Choosing N-representability conditions beyond P, Q and G: 6 electrons in 7 orbitals of methylmagnesium chloride with its C–Mg bond stretched to 5.05 Å

Methylmagnesium chloride (CH₃ClMg, SMILES C[Mg]Cl), with its C–Mg bond stretched from 2.09 to 5.05 Å. Its heavy atoms lie in the xy plane. Bond lengths in Å: C–H6 1.08. We keep 6 electrons in 7 localized RHF/cc-pVDZ orbitals, and freeze the other 32. Filled in the mean field: 1 = σ(C–H6), 2 = pz(Cl), 3 = σ(C–Mg). Empty: 4 = p(Mg), 5 = pz(Mg), 6 = σ*(C–Mg), 7 = σ*(C–H6).

H = Σ h_pq E_pq + ½ Σ (pq|rs)(E_pq E_rs − δ_qr E_ps), where E_pq = a_p†a_q + b_p†b_q, and a and b annihilate up and down electrons. Our bounds are for this finite model, defined by these rounded integrals, with h_pq = h_qp, (pq|rs) = (qp|rs) = (rs|pq) and all others zero. Repulsion integrals under 3 were replaced by their mean field. All energies are in millihartree.
h11 = −2072, h22 = −1334, h33 = −1284, h44 = −851, h55 = −845, h66 = −1294, h77 = −1183, h13 = −25, h16 = −1, h17 = −100, h25 = 38, h34 = 27, h36 = −302, h37 = −36, h46 = −13, h47 = −4, h67 = −28
(11|11) = 698, (11|22) = 75, (11|33) = 284, (11|44) = 97, (11|55) = 96, (11|66) = 293, (11|77) = 633, (22|22) = 500, (22|33) = 121, (22|44) = 202, (22|55) = 210, (22|66) = 139, (22|77) = 75, (33|33) = 270, (33|44) = 170, (33|55) = 168, (33|66) = 276, (33|77) = 279, (44|44) = 256, (44|55) = 225, (44|66) = 183, (44|77) = 96, (55|55) = 253, (55|66) = 182, (55|77) = 95, (66|66) = 293, (66|77) = 290, (77|77) = 627
(13|13) = 18, (16|16) = 19, (17|17) = 150, (25|25) = 17, (34|34) = 22, (35|35) = 21, (36|36) = 140, (37|37) = 13, (45|45) = 15, (46|46) = 24, (56|56) = 25, (67|67) = 15
(11|13) = −5, (11|16) = −12, (11|17) = 5, (11|25) = 3, (11|34) = −9, (11|36) = 168, (11|37) = 29, (11|46) = 7, (22|17) = 3, (22|25) = −58, (22|36) = −41, (22|37) = −3, (22|46) = 6, (33|13) = 14, (33|16) = 11, (33|17) = 48, (33|25) = 7, (33|34) = −8, (33|36) = 68, (33|46) = 7, (44|16) = 4, (44|17) = 5, (44|25) = 6, (44|34) = 9, (44|36) = −64, (44|37) = −4, (44|46) = −5, (44|67) = 3, (55|16) = 4, (55|17) = 4, (55|25) = 9, (55|34) = 4, (55|36) = −66, (55|37) = −3, (55|67) = 3, (66|13) = 12, (66|16) = 8, (66|17) = 59, (66|25) = 6, (66|34) = −7, (66|36) = 65, (66|46) = 7, (66|67) = −4, (77|13) = −7, (77|16) = −12, (77|17) = −8, (77|25) = 3, (77|34) = −9, (77|36) = 165, (77|37) = 24, (77|46) = 7, (77|67) = −5
(13|16) = 18, (13|17) = 17, (13|36) = 9, (13|37) = 8, (13|67) = 11, (16|17) = 9, (16|36) = 4, (16|37) = 10, (16|67) = 13, (17|36) = 47, (17|37) = −11, (17|67) = −9, (23|56) = −3, (25|36) = −4, (34|36) = −7, (34|46) = −23, (35|56) = −23, (36|37) = 5, (36|46) = 4, (36|67) = −6, (37|67) = 13

How cheaply can we bound the energy E of the lowest singlet to within 0.4? The variational 2-RDM (two-electron reduced density matrix) lower bound, or bootstrap, is a semidefinite program. Its unknowns are the one- and two-body moments (expectation values), and it minimizes ⟨H⟩ under conditions that the true state meets. The moments that it finds, the minimizer, need not be those of any state. They can be taken real, and averaged over spin rotations and the changes of orbitals' signs that leave H unchanged. We start with the sum rules ⟨N⟩ = 6, ⟨E_pq N⟩ = 6⟨E_pq⟩ and ⟨S²⟩ = 0, and with ⟨O†O⟩ ≥ 0 for every O that removes two electrons (the P condition), adds two (Q) or moves one (G). At each step we try further conditions, going on to larger ones, up to a limit, if none gains much. We shortlist them by their results, and from that list keep the cheapest that meets the target, or else the cheapest that gains at least half as much as the best.

For orbital 1, say, α1 = a1†a1, β1 = b1†b1, α1′ = 1 − α1, n1 = E11, m1 = 2 − n1, S1 is its spin, and z1, s1 and d1 project on zero, single and double occupation. A configuration lists the number of electrons in each orbital. The upper bound comes from a truncated configuration-interaction (CI) trial state, here multireference CISD (up to two electrons moved from 2220000 or 2200020), at −6143.975. Its main configurations, with their weights rounded down, are 2220000 65.4%, 2200020 31.7%, 2201010 1.0%, 0220002 0.50%, 2211000 0.44%, 0200022 0.24%. We build several such states with the help of full CI, which is affordable here, and pick one with a small error. Full CI also guides the search, by showing how much is left to gain. Numbers are computed in floating point unless they are called proved. Proved bounds are rounded outwards. Unproved energies and gains can be off by 1 in their last digit, as we round them so that they add up. Working uses the printed numbers, an expectation value given without working uses the unrounded moments, and a 0 may be a small number rounded.

Step 1. P, Q and G give −6145.818, which leaves a gap of 1.843. We show a few of the moments, rounded, in units of 10⁻⁵. We mostly pick ones that differ a lot from the trial state's, or that a test below depends on.
moment | meaning | trial state | minimizer
n4 | electrons in p(Mg) | 1561 | 1916
z1 | σ(C–H6) empty | 774 | 945
m1m2 | holes in σ(C–H6) times holes in pz(Cl) | 0 | 174
m1n7 | holes in σ(C–H6) times electrons in σ*(C–H6) | 3239 | 3788
m3n7 | holes in σ(C–Mg) times electrons in σ*(C–H6) | 1696 | 2103
S1·S3 | spin correlation of σ(C–H6) and σ(C–Mg) | −112 | −24
E61E73 | electrons from σ(C–H6) to σ*(C–Mg) and from σ(C–Mg) to σ*(C–H6) | −3838 | −5721
Against the trial state, the minimizer changes the terms of H that move no electrons by +2.28. Among the others, it saves most on moving two electrons from σ(C–H6) and σ(C–Mg) to σ*(C–Mg) and σ*(C–H6) (−1.91), then a pair from σ(C–H6) to σ*(C–H6) (−1.41), then a pair from σ(C–H6) to σ*(C–Mg) (−0.61).

Erdahl's T1 condition is ⟨O†O + OO†⟩ ≥ 0 for any sum O of products of three annihilators. The three-body terms cancel. T2 is like T1, but for products of a creator followed by two annihilators. The negative eigenvalues of the whole T1 matrix, over spin orbitals, add up to −4563 in those units, with most weight on products of the orbitals 167 (18%), 136 (15%), 137 (15%) and 367 (9%). Those of T2 add up to −24446, led by 3†17 (7%), 6†17 (6%), 7†37 (5%) and 7†67 (5%).

To find the numbered tests, we scan thousands of simple inequalities at the minimizer, and pick a few that it breaks, favouring short ones with a large estimated gain.

(1) This tests the amplitude for moving two electrons from σ(C–H6) and σ(C–Mg) to σ*(C–Mg) and σ*(C–H6) with the T1 operators u = a1b3a7, v = a1b1a7 and w = a6a7b7, writing (u,v) for ⟨u†v + vu†⟩.
(u,u) = ⟨α1β3α7 + α1′β3′α7′⟩ = ⟨½ n7 + ¼ m1m3 − ¼ m1n7 − ¼ m3n7 − ⅓ S1·S3 + ⅓ S1·S7 − ⅓ S3·S7⟩ = ½(2125) + ¼(1700) − ¼(3788) − ¼(2103) − ⅓(−24) + ⅓(−7) − ⅓(1) ≈ 20.1
(v,v) = ⟨α1β1α7 + α1′β1′α7′⟩ = ⟨½ n7 + z1 − ½ m1n7⟩ = ½(2125) + 945 − ½(3788) = 113.5
(w,w) = ⟨α6α7β7 + α6′α7′β7′⟩ = ⟨1 − ½ n6 − n7 + d7 + ½ n6n7⟩ = 100000 − ½(64981) − 2125 + 936 + ½(1976) = 67308.5
(u,v) = ⟨−b3†b1α1′ + b3†b1α7⟩ = ⟨−½ E31m1 + ⅓ E31n7 + ⅙ E71E37⟩ = −½(58) + ⅓(−335) + ⅙(166) = −113
(u,w) = ⟨−a6†b7†b3a1⟩ = ⟨−⅓ E61E73 − ⅙ E71E63⟩ = −⅓(−5721) − ⅙(−4285) ≈ 2621
(v,w) = ⟨−a6†b7†b1a1⟩ = ⟨−½ E61E71⟩ = −½(−757) = 378.5
For O = 20u + 9v − w, (O,O) = 400(20.1) + 81(113.5) + 67308.5 + 360(−113) − 40(2621) − 18(378.5) = −67791, which is impossible. The trial state gives 19264. Mixing in 67791/87055 ≈ 78% of the trial state would repair it, so alone it can close at most that much of the gap.

(2) This tests the amplitude for moving two electrons from σ(C–H6) and σ*(C–Mg) to σ(C–Mg) and σ*(C–H6) with the T2 operators u = b1†a1a7, v = b7†a3a7 and w = b3†a1a6.
(u,u) = ⟨α1β1′α7 + α1′β1α7′⟩ = ⟨½ m1 − z1 + ⅔ S1·S7⟩ = ½(1957) − 945 + ⅔(−7) ≈ 28.8
(v,v) = ⟨α3α7β7′ + α3′α7′β7⟩ = ⟨½ n7 − d7 + ⅔ S3·S7⟩ = ½(2125) − 936 + ⅔(1) ≈ 127
(w,w) = ⟨α1β3′α6 + α1′β3α6′⟩ = ⟨½ m1 − ¼ m1m3 − ¼ m1n6 + ¼ m3n6 + ⅓ S1·S3 + ⅓ S1·S6 + ⅓ S3·S6⟩ = ½(1957) − ¼(1700) − ¼(1855) + ¼(129756) + ⅓(−24) + ⅓(−24) + ⅓(−66) ≈ 32491
(u,v) = ⟨−a1†b7†b1a3⟩ = ⟨⅙ E73m1 − ⅓ E71E13⟩ = ⅙(120) − ⅓(−67) ≈ 42
(u,w) = ⟨−a7†b3†b1a6⟩ = ⟨−⅓ E31E76 − ⅙ E71E36⟩ = −⅓(−7264) − ⅙(2994) ≈ 1922
(v,w) = 0
For O = 19u − 4v − w, (O,O) = 361(28.8) + 16(127) + 32491 − 152(42) − 38(1922) + 8(0) ≈ −34500, which is impossible. The trial state gives 21875.

(3) An odd number of electrons in σ(C–H6), pz(Cl) and pz(Mg) leaves a net spin. With Y = m1 − m2 + n5 − 1 and T = S1 − S2 − S5, Y + 2Tz is odd, so its square is at least 1, and averaging over rotations gives 3Y² + 4T² ≥ 3.
⟨Y²⟩ = ⟨1 − m1 + 3 m2 − n5 + 2 z1 + 2 z2 + 2 d5 − 2 m1m2 + 2 m1n5 − 2 m2n5⟩ = 100000 − 1957 + 3(136) − 156 + 2(945) + 2(49) + 2(67) − 2(174) + 2(34) − 2(244) = 99649
⟨T²⟩ = ⟨¾ s1 + ¾ s2 + ¾ s5 − 2 S1·S2 − 2 S1·S5 + 2 S2·S5⟩ = ¾(66) + ¾(38) + ¾(22) − 2(9) − 2(−3) + 2(−14) = 54.5
⟨3Y² + 4T² − 3⟩ = 3(99649) + 4(54.5) − 300000 = −835, which is impossible. The trial state gives 73.

T2′ extends T2 by letting each of its two squares add its own single annihilators, on any of the same orbitals, to O. Braces limit O to some orbitals. Three sets in braces give the orbitals for each of O's three factors. Doublet or quartet limits O to that spin. We can ask that a few orbitals have a positive reduced density matrix, with only the electron numbers and spins that the other orbitals can complete. Its higher moments are new unknowns, shared with any other condition on those orbitals.
A condition's cost is its number of Lagrange multipliers: one for an equation or inequality, and r(r + 1)/2 for each spin block with r rows, which makes 3724 for P, Q and G. Its least eigenvalue is that of its matrix at the current minimizer, in the moments' units, with a row for each distinct product of operators. Its gain is the rise in the bound when we add it and solve again. A density matrix has a row for each allowed state. Higher moments are chosen to make the least eigenvalue as large as possible, even where kept conditions share them.
To search for good orbitals for a type of condition, we estimate the gains of many choices, solve with up to three of the most promising, and list the best. Other candidates may just take the orbitals of a numbered test. In all we solve with 20 conditions, and list 10.
condition | cost | least eigenvalue | gain
(3) alone | 1 | – | 0.005
(1) alone | 1 | – | 0.172
(1) with any coefficients | 6 | −145 | 0.194
(2) with any coefficients | 6 | −93 | 0.176
T2 on {7}†{6,7}{1,3,7} | 81 | −124 | 0.260
density matrix of {1,3,7} | 105 | −19 | 0.489
(3) for every choice of orbitals | 105 | – | 0.005
quartet T2 on {1,3,7}†{1,6,7}{3,6,7} | 171 | −245 | 0.923
T1 on {1,3,6,7} | 220 | −370 | 1.263
T2′ on {1,3,7} | 606 | −229 | 0.380
We keep quartet T2 on {1,3,7}†{1,6,7}{3,6,7}, and the gap falls to 0.920.

Step 2.
moment | meaning | trial state | minimizer
n4 | electrons in p(Mg) | 1561 | 2077
m2n5 | holes in pz(Cl) times electrons in pz(Mg) | 152 | 292
m3n4 | holes in σ(C–Mg) times electrons in p(Mg) | 2675 | 3446
S2·S4 | spin correlation of pz(Cl) and p(Mg) | 0 | 24
E63 | an electron from σ(C–Mg) to σ*(C–Mg) | −11 | 30

The negative eigenvalues of T1 add up to −2525, led by 367 (14%), 137 (11%), 167 (9%) and 125 (7%). Those of T2 add up to −12898, led by 6†36 (5%), 1†36 (4%), 6†17 (4%) and 3†36 (4%).

(4) An odd number of electrons in pz(Cl), p(Mg) and pz(Mg) leaves a net spin. With Y = m2 − n4 − n5 + 1 and T = S2 − S4 + S5, Y + 2Tz is odd, so 3Y² + 4T² ≥ 3.
⟨Y²⟩ = ⟨1 + 3 m2 − n4 − n5 + 2 z2 + 2 d4 + 2 d5 − 2 m2n4 − 2 m2n5 + 2 n4n5⟩ = 100000 + 3(162) − 2077 − 195 + 2(58) + 2(50) + 2(83) − 2(100) − 2(292) + 2(40) = 97892
⟨T²⟩ = ⟨¾ s2 + ¾ s4 + ¾ s5 − 2 S2·S4 + 2 S2·S5 − 2 S4·S5⟩ = ¾(46) + ¾(1977) + ¾(29) − 2(24) + 2(−12) − 2(9) = 1449
⟨3Y² + 4T² − 3⟩ = 3(97892) + 4(1449) − 300000 = −528, which is impossible. The trial state gives 74.

(5) The spin of p(Mg) can couple to pz(Cl) only while that holds one electron, and S2·S4 is −¾ in a singlet and ¼ in a triplet. So S2·S4 ≤ ¼ s2.
⟨¼ s2 − S2·S4⟩ = ¼(46) − 24 = −12.5, which is impossible. The trial state gives 5.5.

Occupation probabilities are only the diagonal of a density matrix: each pattern of up and down electrons on the orbitals gets a nonnegative probability.
We solve with 21 conditions, and list 10.
condition | cost | least eigenvalue | gain
(4) alone | 1 | – | 0.030
density matrix of {2,4} | 15 | −6.4 | 0.010
occupation probabilities of {1,3,7} | 36 | −0.58 | 0.002
(5) for every choice of orbitals | 42 | – | 0.010
T2′ on {2,4} | 81 | −10 | 0.004
density matrix of {1,6,7} | 105 | −4.9 | 0.174
(4) for every choice of orbitals | 105 | – | 0.036
T1 on {1,3,7}{1,3,7}{1,6,7} | 163 | −126 | 0.342
T1 on {1,3,6,7} | 220 | −129 | 0.362
T2 on {1,3,6,7}†{1,7}{1,6,7} | 606 | −144 | 0.235
We keep T1 on {1,3,7}{1,3,7}{1,6,7}, and the gap falls to 0.578.

Step 3.
moment | meaning | trial state | minimizer
d5 | pz(Mg) doubly occupied | 36 | 68
n4 | electrons in p(Mg) | 1561 | 1936
m1n5 | holes in σ(C–H6) times electrons in pz(Mg) | 0 | 212
S5·S6 | spin correlation of pz(Mg) and σ*(C–Mg) | −9 | −17
E63 | an electron from σ(C–Mg) to σ*(C–Mg) | −11 | 46

The negative eigenvalues of T1 add up to −1158, led by 367 (16%), 125 (12%), 115 (7%) and 136 (6%). Those of T2 add up to −6290, led by 7†15 (5%), 6†36 (4%), 3†25 (3%) and 3†36 (3%).

(6) The spin of pz(Mg) can't pair fully with pz(Cl) and σ*(C–Mg) at once. They have spin j ≤ 1, and its product with a spin ½ is at least −(j + 1)/2. So S5·(S2 + S6) ≥ −s5.
⟨s5 + S2·S5 + S5·S6⟩ = 19 + (−14) + (−17) = −12, which is impossible. The trial state gives 5.2.

We solve with 24 conditions, and list 12.
condition | cost | least eigenvalue | gain
T2′ on {5,7} | 81 | −20 | 0.003
density matrix of {2,5,6} | 105 | −1.5 | 0.023
(6) for every choice of orbitals | 105 | – | 0.004
T1 on {1,3,6,7} | 220 | −28 | 0.020
T1 on {2,3,5,6} | 220 | −16 | 0.020
T1 on {2,3,4}{2,4,6}{4,5,6} | 520 | −15 | 0.033
T2 on {2,3,5,6}†{5}{1,2,3,6} | 664 | −28 | 0.032
quartet T2 on {1,2,3,5,6,7}†{2,5,6}{3,5,6} | 666 | −31 | 0.048
T1 on {1,3,4,6,7} | 875 | −70 | 0.091
density matrix of {2,3,5,6} | 902 | −0.76 | 0.077
T1 on {4,5,6}{2,3,4,6}{2,3,4,6,7} | 1675 | −30 | 0.058
quartet T2 on {2,3,4,5,6}†{2,3,6}{1,3,5,6,7} | 1830 | −27 | 0.048
The last addition has cut the gain of T1 on {1,3,6,7} from 0.362 to 0.020. We keep quartet T2 on {1,2,3,5,6,7}†{2,5,6}{3,5,6}, and the gap falls to 0.530.

Step 4.
moment | meaning | trial state | minimizer
n4 | electrons in p(Mg) | 1561 | 1935
m1m3 | holes in σ(C–H6) times holes in σ(C–Mg) | 1212 | 1752
m2m3 | holes in pz(Cl) times holes in σ(C–Mg) | 68 | 155
m2n5 | holes in pz(Cl) times electrons in pz(Mg) | 152 | 225
E63 | an electron from σ(C–Mg) to σ*(C–Mg) | −11 | 71
Against the trial state, the minimizer changes the terms of H that move no electrons by +1.20. Among the others, it saves most on moving an electron from σ(C–Mg) to σ*(C–Mg) (−0.55), then a pair from σ(C–H6) to σ*(C–H6) (−0.48), then two electrons from σ(C–H6) and σ(C–Mg) to σ*(C–Mg) and σ*(C–H6) (−0.36).

The negative eigenvalues of T1 add up to −896, led by 367 (12%), 136 (11%), 235 (6%) and 337 (6%). Those of T2 add up to −5290, led by 3†16 (5%), 6†37 (5%), 6†36 (4%) and 3†36 (4%).

(7) This tests the amplitude for moving an electron from σ(C–H6) to σ(C–Mg) with the T2 operators u = a3†a2a5, v = b3†a2b5, w = a1†a2a5 and x = b6†a2b5.
(u,u) = ⟨α2α3′α5 + α2′α3α5′⟩ = ⟨½ m2 − ¼ m2m3 − ¼ m2n5 + ¼ m3n5 − ⅓ S2·S3 + ⅓ S2·S5 − ⅓ S3·S5⟩ = 7
(v,v) = ⟨α2β3′β5 + α2′β3β5′⟩ = ⟨½ m2 − ¼ m2m3 − ¼ m2n5 + ¼ m3n5 + ⅓ S2·S3 − ⅓ S2·S5 − ⅓ S3·S5⟩ = 9
(w,w) = ⟨α1′α2α5 + α1α2′α5′⟩ = ⟨½ m2 − ¼ m1m2 + ¼ m1n5 − ¼ m2n5 − ⅓ S1·S2 − ⅓ S1·S5 + ⅓ S2·S5⟩ = 11
(x,x) = ⟨α2β5β6′ + α2′β5′β6⟩ = ⟨½ n5 − ¼ m2n5 + ¼ m2n6 − ¼ n5n6 − ⅓ S2·S5 + ⅓ S2·S6 − ⅓ S5·S6⟩ = 23
(u,v) = ⟨a3†b5†b3a5⟩ = ⟨−⅔ S3·S5⟩ = −9
(u,w) = ⟨a3†a1α2′ − a3†a1α5⟩ = ⟨⅙ E31m2 − ⅙ E31n5 + ⅙ E32E21 + ⅙ E51E35⟩ = −12
(u,x) = ⟨a5†b6†b5a3⟩ = ⟨⅙ E63n5 + ⅓ E53E65⟩ = 10
(v,w) = ⟨a5†b3†b5a1⟩ = ⟨⅙ E31n5 + ⅓ E51E35⟩ = −12
(v,x) = ⟨b6†b3α2′ − b6†b3β5⟩ = ⟨⅓ E63m2 − ⅙ E63n5 − ⅙ E62E23 + ⅙ E53E65⟩ = 10
(w,x) = ⟨a5†b6†b5a1⟩ = ⟨⅙ E61n5 + ⅓ E51E65⟩ = −2
For O = 4u + 4v + 3w − 2x, (O,O) = 16(7) + 16(9) + 9(11) + 4(23) + 32(−9) + 24(−12) − 16(10) + 24(−12) − 16(10) − 12(−2) = −713, which is impossible. The trial state gives 205.

We solve with 16 conditions, and list 7.
condition | cost | least eigenvalue | gain
(7) with any coefficients | 10 | −16 | 0.005
T2 on {1,3,6}†{2}{5} | 27 | −19 | 0.006
T2′ on {2,3,5} | 606 | −15 | 0.010
T1 on {1,3,4}{1,3,6,7}{3,4,6,7} | 796 | −78 | 0.077
T1 on {1,3,4,6,7} | 875 | −82 | 0.086
density matrix of {1,3,6,7} | 902 | −2.3 | 0.163
T2 on {1,3,4,6}†{3,6}{1,3,6,7} | 1386 | −40 | 0.043
We keep the density matrix of {1,3,6,7}, and the gap falls to 0.367.

These four additions cost 1902, and meet the target. Leaving out each addition in turn would lose 0.000, 0.000, 0.084 and 0.163. So quartet T2 on {1,3,7}†{1,6,7}{3,6,7}, the costliest that the target can spare, could now be dropped, which would save 171 and leave a gap of 0.367. For comparison, P, Q and G would leave 0.399 with all of T1 at a cost of 6958, or 0.283 with all of T2′ at a cost of 74781.

For the conditions that we kept, the Lagrange multipliers write H as a constant plus terms with nonnegative expectation values (a sum-of-squares certificate, too long to print). Rounding them and the trial state, checking in exact arithmetic and rounding the result outwards proves −6144.343 ≤ E ≤ −6143.974.
Evaluating the certificate in the trial state shows where the remaining gap is, rounded so as to add up: 0.046 in P, 0.019 in Q, 0.073 in G, 0.010 in quartet T2 on {1,2,3,5,6,7}†{2,5,6}{3,5,6} and 0.219 in the density matrix of {1,3,6,7}. The other conditions have under 0.001 each. Full CI gives −6144.255, so 0.280 of the gap is the trial state's own error.